Is there a gap in a chain of 3 species with biased exchange?

Each site of an infinite chain has the states |0⟩, |1⟩, |2⟩, and H = Σhᵢ, where hᵢ acts on 2 consecutive sites as P₁, the projector on
P₁: 2|01⟩ − |10⟩
Bound Δ, the infimum of the positive spectrum over all finite defects and domain walls between zero-energy states.

All bounds are rounded outwards (lower ones down, upper ones up). The percentage after “at least” comes from the printed bounds, and is rounded down.

The moves conserve the counts N(1) and N(2). Up to period 3, the repeating patterns on which no term acts are 0, 1, 2, 02, 12, 002, 022, 112 and 122.

Upper bounds. H maps a finite defect in such patterns only to other shapes and positions of it, and any positive level among these is at least Δ (z is the Bloch phase per step, tried at ±1). A search of hundreds of defects for low levels gave these examples:
- …222 01 222… and …222 10 222… form a closed class, which stays in place. On it 5H = [[4,−2], [−2,1]]. Here there is 1 zero mode, and the next level is 1.
- …222 001 222…, …222 010 222… and …222 100 222… form a closed class, which stays in place. On it 5H = [[4,−2,0], [−2,5,−2], [0,−2,1]]. Here there is 1 zero mode, and the next level is 3/5.
- …000 1 000… only hops, in steps of 1. On it 5H = 5 − 2z − 2z⁻¹. At z = 1 this is 1/5.

On 3 sites, h₁+h₂ splits the strings on which it acts into connected classes:
001 010 100 (and 1 more with this spectrum): [[4,−2,0], [−2,5,−2], [0,−2,1]]/5, eigenvalues 0, 3/5, 7/5
012 102 (and 1 more with this spectrum): [[4,−2], [−2,1]]/5, eigenvalues 0, 1

On 4 sites, h₁+h₂+h₃ has these classes:
0001 0010 0100 1000 (and 1 more with this spectrum): [[4,−2,0,0], [−2,5,−2,0], [0,−2,5,−2], [0,0,−2,1]]/5, characteristic polynomial x(x − 1)(25x² − 50x + 17), eigenvalues 0, (5 − 2√2)/5, 1, (5 + 2√2)/5
0011 0101 0110 1001 1010 1100: [[4,−2,0,0,0,0], [−2,9,−2,−2,0,0], [0,−2,5,0,−2,0], [0,−2,0,5,−2,0], [0,0,−2,−2,6,−2], [0,0,0,0,−2,1]]/5, characteristic polynomial x(x − 1)(25x² − 50x + 17)(25x² − 75x + 42), eigenvalues 0, (5 − 2√2)/5, (15 − √57)/10, 1, (5 + 2√2)/5, …
0012 0102 1002 (and 3 more with this spectrum): [[4,−2,0], [−2,5,−2], [0,−2,1]]/5, eigenvalues 0, 3/5, 7/5
0120 1020 (and 6 more with this spectrum): [[4,−2], [−2,1]]/5, eigenvalues 0, 1

Lower bounds. Let εₘ be the least nonzero level of m consecutive terms with open ends. Terms more than 1 apart commute, so their products are ≥ 0, and ‖h‖ ≤ 1. Squaring the block and adding its translates, as Knabe did, then gives Δ ≥ (mεₘ − 1)/(m − 1). A semidefinite program also finds a γ for which H² − γH splits into positive m-term pieces and positive distant products, so Δ ≥ γ.
m | largest matrix | εₘ ≥ | in the class of | Knabe | unknowns in the program | γ | seconds
2 | 3 | 3/5 | 001 | 1/5 | 1 | 0.200000 | 0.02
3 | 6 | 0.4343 | 0001 | 0.151 | – | not run | 0.01
4 | 10 | 0.3527 | 00001 | 0.136 | – | not run | 0.03
5 | 20 | 0.3071 | 000001 | 0.133 | – | not run | 0.06
6 | 35 | 0.2792 | 0000001 | 0.135 | – | not run | 0.1
7 | 70 | 0.2608 | 00000001 | 0.1376 | – | not run | 0.3

A short certificate, checked exactly, is M = {h₁,h₂} + (2/5)h₁ + (2/5)h₂ ≥ 0, with h² = h. The anticommutators have total weight 1 at distance 1, as in H², and farther terms commute and have products ≥ 0. So the translates of M add up to at most H² − (1/5)H, and Δ ≥ 1/5. On each class of connected states on which a term acts, M is
001 010 100 (and 1 more with this spectrum): [[8,−12,4], [−12,18,−6], [4,−6,2]]/25, eigenvalues 0 (×2), 28/25
012 102 (and 1 more with this spectrum): [[8,−4], [−4,2]]/25, eigenvalues 0, 2/5

The certificate meets the last defect's level, so Δ = 1/5 exactly. The level ε₇ exceeds Δ by at least 30%.